Ising model on the layered tetragonal lattice, with J₁, J₂, J₃, W and h

The infinite layered tetragonal lattice consists of the integer points (x, y, z), with metric R² = 2x² + 2y² + 3z². Each site has a spin σ = ±1, and H = Σ J σᵢσⱼ + Σ W σᵢσⱼσₖ − Σ h σᵢ, counting each pair once, with couplings labelled by symmetry class. W acts on every image of the right triangle (0,0,0), (1,0,0), (0,0,1) (8 per site).

class | R² | example | pairs per site
1 | 2 | (0,0,0) to (1,0,0) | 2
2 | 3 | (0,0,0) to (0,0,1) | 1
3 | 4 | (0,0,0) to (1,1,0) | 2

Bound the ground-state energy per site, E₀, for (J₁, J₂, J₃, W, h) = (3, 2, 2, 1, 11), (4, −4, 2, −1, 1) and (3, −3, 2, 1, 3).

With spatial averages M = ⟨σ⟩, C = ⟨σᵢσⱼ⟩ and T = ⟨σᵢσⱼσₖ⟩, the energy per site is E = 2J₁C₁ + J₂C₂ + 2J₃C₃ + 8WT − hM. An inequality that holds in every state of a small cluster can be averaged over all the cluster's symmetry images. That makes it a linear constraint on these moments in any configuration, periodic or not. Below, a, b, c, … are the values on a cluster's sites, in order, and brackets give the classes of their pairs. Each step adds a constraint that the last optimum violates, and minimizes E again. The steps were picked from a wider search, with the final certificate known.

For (3, 2, 2, 1, 11), E = −11M + 6C₁ + 2C₂ + 4C₃ + 8T. Term by term, E ≥ −31 at the moments (M, C₁, C₂, C₃, T) = (1, −1, −1, −1, −1).
On the pair a (0,0,0), b (1,0,0) [in class 1], L₁ = ⟨(1−a)(1−b)⟩ = 1 − 2M + C₁ ≥ 0. It was −2 at the last optimum; now linear programming gives E ≥ −20 at (0, −1, −1, −1, −1).
On the right triangle a (0,0,0), b (1,0,0), c (0,1,0) [ab, ac in class 1; bc in 3], ⟨(a+b+c)²⟩ = 3 + 4C₁ + 2C₃ ≥ 1, as the sum is odd, so L₂ = 1 + 2C₁ + C₃ ≥ 0. It was −2; now E ≥ −39/2 at (1/2, 0, −1, −1, −1).
On (0,0,0), (1,1,0) [in class 3], L₃ = ⟨(1−a)(1−b)⟩ = 1 − 2M + C₃ ≥ 0. It was −1; now E ≥ −17 at (1/3, −1/3, −1, −1/3, −1).
On (0,0,0), (0,0,1) [in class 2], L₄ = ⟨(1−a)(1−b)⟩ = 1 − 2M + C₂ ≥ 0. It was −2/3; now E ≥ −47/3 at (1/3, −1/3, −1/3, −1/3, −1).
On the square a (0,0,0), b (1,0,0), c (0,1,0), d (1,1,0) [ab, ac, bd, cd in 1; ad, bc in 3], ⟨(a+b+c+d−1)²⟩ = 5 − 8M + 8C₁ + 4C₃ ≥ 1, so L₅ = 1 − 2M + 2C₁ + C₃ ≥ 0. It was −2/3; now E ≥ −14 at (0, 0, −1, −1, −1).
On the rectangle a (0,0,0), b (1,0,0), c (0,0,1), d (1,0,1), add these lines, whose means follow the arrows:
  ab + cd → 2C₁
  abc + abd + acd + bcd → 4T
Over 2⁴ states the least sum is −2, so L₆ = 1 + C₁ + 2T ≥ 0. It was −1; now E ≥ −10 at (0, 0, −1, −1, −1/2).
On the tetrahedron a (0,0,0), b (1,0,0), c (0,1,0), d (0,0,1), add:
  bc → C₃
  abd + acd → 2T
Over 2⁴ states the least sum is −1, so L₇ = 1 + C₃ + 2T ≥ 0. It was −1; now E ≥ −19/2 at (1/2, 0, 0, 0, −1/2).
The certificate is E + 19/2 = (9/4)L₁ + 2L₄ + (5/4)L₅ + (5/4)L₆ + (11/4)L₇, in which no term is negative. From above, a search of periodic cells suggests σ = −1 only at (0,0,0), with periods (1,1,1), (1,−1,1), (−1,1,1) (4-site cell). Per cell 4 of 8, 2 of 4 and 4 of 8 pairs are antiparallel, which matches the optimum, so E₀ = −19/2.
Relative to the ordering energy (a uniformly random configuration’s energy minus this one’s), 19/2, the gap went 226%, 111%, 105%, 79%, 65%, 47%, 5.3%, 0, and dropping one constraint reopens it to 21% (L₄), 8.8% (L₅), 26% (L₆) or 5.3% (L₇). Dropping just L₁ costs nothing. For general couplings the multipliers are (8W + 3h − 4J₁ − 6J₂ − 4J₃)/4 on L₁, J₂ on L₄, (4J₁ + 2J₂ + 4J₃ − 8W − h)/4 on L₅, (4J₁ + 2J₂ − 4J₃ + 8W − h)/4 on L₆ and (4J₃ + 8W + h − 4J₁ − 2J₂)/4 on L₇. Varying h alone, the proof holds for 8 ≤ h ≤ 16.

For (4, −4, 2, −1, 1), E = −M + 8C₁ − 4C₂ + 4C₃ − 8T. With L₁ to L₇, E ≥ −16 at (0, −1, 1, 1, 1).
On (0,0,0), (1,0,0), (0,0,1) [ac in class 2; abc in T], ⟨(1−a)(1+b)(1+c) + (1+a)(1+b)(1−c)⟩ = 2 + 2M − 2C₂ − 2T, so L₈ = 1 + M − C₂ − T ≥ 0. It was −1; now E ≥ −12 at (0, −1, 0, 1, 1).
On (0,0,0), (1,0,0), (0,0,1) [ab in class 1; abc in T], ⟨(1−a)(1−b)(1−c) + (1+a)(1+b)(1−c)⟩ = 2 − 2M + 2C₁ − 2T, so L₉ = 1 − M + C₁ − T ≥ 0. It was −1, but (0, 0, 0, −1, 1) still reaches −12.
On a (0,0,0), b (1,0,0), c (0,1,0), d (1,1,0), e (0,0,1), add:
  −(d + e) → −2M
  ab + ac + bd + cd → 4C₁
  −ae → −C₂
  ad + bc → 2C₃
  −(abe + ace) → −2T
Over 2⁵ states the least sum is −3, so L₁₀ = 3 − 2M + 4C₁ − C₂ + 2C₃ − 2T ≥ 0. It was −1; now E ≥ −31/3 at (−1/3, −1/3, −1/3, −1/3, 1).
On a (0,0,0), b (1,0,0), c (0,1,0), d (1,1,0), e (0,0,1), f (1,0,1), add:
  −(a + b + e + f) → −4M
  2(ab + ac + bd + cd + ef) → 10C₁
  2(ad + bc) → 4C₃
  −(abe + abf + aef + bef) − 2(ace + bdf) → −8T
Over 2⁶ states the least sum is −6, so L₁₁ = 3 − 2M + 5C₁ + 2C₃ − 4T ≥ 0. It was −8/3; now E ≥ −96/11 at (0, 1/11, 7/11, −1, 4/11).
On a (0,0,0), b (1,0,0), c (0,1,0), d (1,1,0), e (0,0,1), f (1,1,1), add:
  −(e + f) → −2M
  ab + ac + bd + cd → 4C₁
  2bc + ef → 3C₃
  −(abe + ace + bdf + cdf) → −4T
Over 2⁶ states the least sum is −3, so L₁₂ = 3 − 2M + 4C₁ + 3C₃ − 4T ≥ 0. It was −12/11; now E ≥ −17/2 at (1/2, 0, 1, 0, 1/2).
The certificate is E + 17/2 = (1/4)L₅ + 3L₈ + L₁₀ + (1/2)L₁₁ + (1/4)L₁₂. Take σ = −1 only at (0,0,0), with periods (0,0,1), (2,0,0), (0,2,0) (4-site cell). Per cell 4 of 8, 0 of 4 and 4 of 8 pairs are antiparallel, which matches the optimum, so E₀ = −17/2.
Relative to the ordering energy, 17/2, the gap went 88%, 41%, 41%, 22%, 2.7%, 0, and dropping one constraint reopens it to 50% (L₈), 2.0% (L₁₀), 5.9% (L₁₁) or 2.7% (L₁₂). Dropping just L₅ costs nothing. As T = 1/2 − (9/4)L₅ − 2L₈ + 2L₁₀ − (1/2)L₁₁ − (1/4)L₁₂, any configuration within ε of E₀ has 1/2 − 9ε ≤ T ≤ 1/2 + 2ε.

For (3, −3, 2, 1, 3), E = −3M + 6C₁ − 3C₂ + 4C₃ + 8T. With L₁ to L₁₂, E ≥ −9 at (0, −1/3, 1, −1/3, −1/3).
On the sites of L₈, ⟨(1−a)(1−b)(1+c) + (1+a)(1−b)(1−c)⟩ = 2 − 2M − 2C₂ + 2T, so L₁₃ = 1 − M − C₂ + T ≥ 0. It was −1/3; now E ≥ −8 at (0, −1/3, 2/3, −1/3, −1/3).
On the sites of L₇, add:
  d − (a + b + c) → −2M
  ab + ac → 2C₁
  −ad → −C₂
  bc → C₃
  abd + acd → 2T
Over 2⁴ states the least sum is −2, so L₁₄ = 2 − 2M + 2C₁ − C₂ + C₃ + 2T ≥ 0. It was −1/3, but (−1/3, −1/3, 1, −1/3, −1/3) still reaches −8.
On the sites of L₅, ⟨(a+b+c+d+1)²⟩ = 5 + 8M + 8C₁ + 4C₃ ≥ 1, so L₁₅ = 1 + 2M + 2C₁ + C₃ ≥ 0. It was −2/3; now E ≥ −59/8 at (−1/8, −1/4, 3/4, −1/4, −3/8).
On the sites of L₁₁, add:
  a + b + e + f → 4M
  4(ac + bd + cd) + 2(ab + ef) → 16C₁
  −2(ae + bf) → −4C₂
  4(ad + bc) → 8C₃
  4(ace + bdf) + abe + abf + aef + bef → 12T
Over 2⁶ states the least sum is −12, so L₁₆ = 3 + M + 4C₁ − C₂ + 2C₃ + 3T ≥ 0. It was −1/2; now E ≥ −7 at (0, −1/5, 3/5, −1/5, −2/5).
The certificate is E + 7 = L₇ + (3/4)L₁₃ + (3/2)L₁₄ + (3/4)L₁₆. Take σ = −1 only where y ≡ 0 mod 2 (2-site cell). Per cell 2 of 4, 0 of 2 and 4 of 4 pairs are antiparallel, and the moments are (0, 0, 1, −1, 0), so E₀ = −7.
Relative to the ordering energy, 7, the gap went 29%, 14%, 14%, 5.4%, 0, and dropping one constraint reopens it to 19% (L₇), 3.9% (L₁₃), 5.4% (L₁₄) or 5.4% (L₁₆). The simpler choice of σ = −1 everywhere has moments (−1, 1, 1, 1, −1), so the certificate's nonzero terms are L₁₄ = 4 and L₁₆ = 4, and it lies (3/2)·4 + (3/4)·4 = 9 above the lower bound.

The searches whose results were kept took 1 s.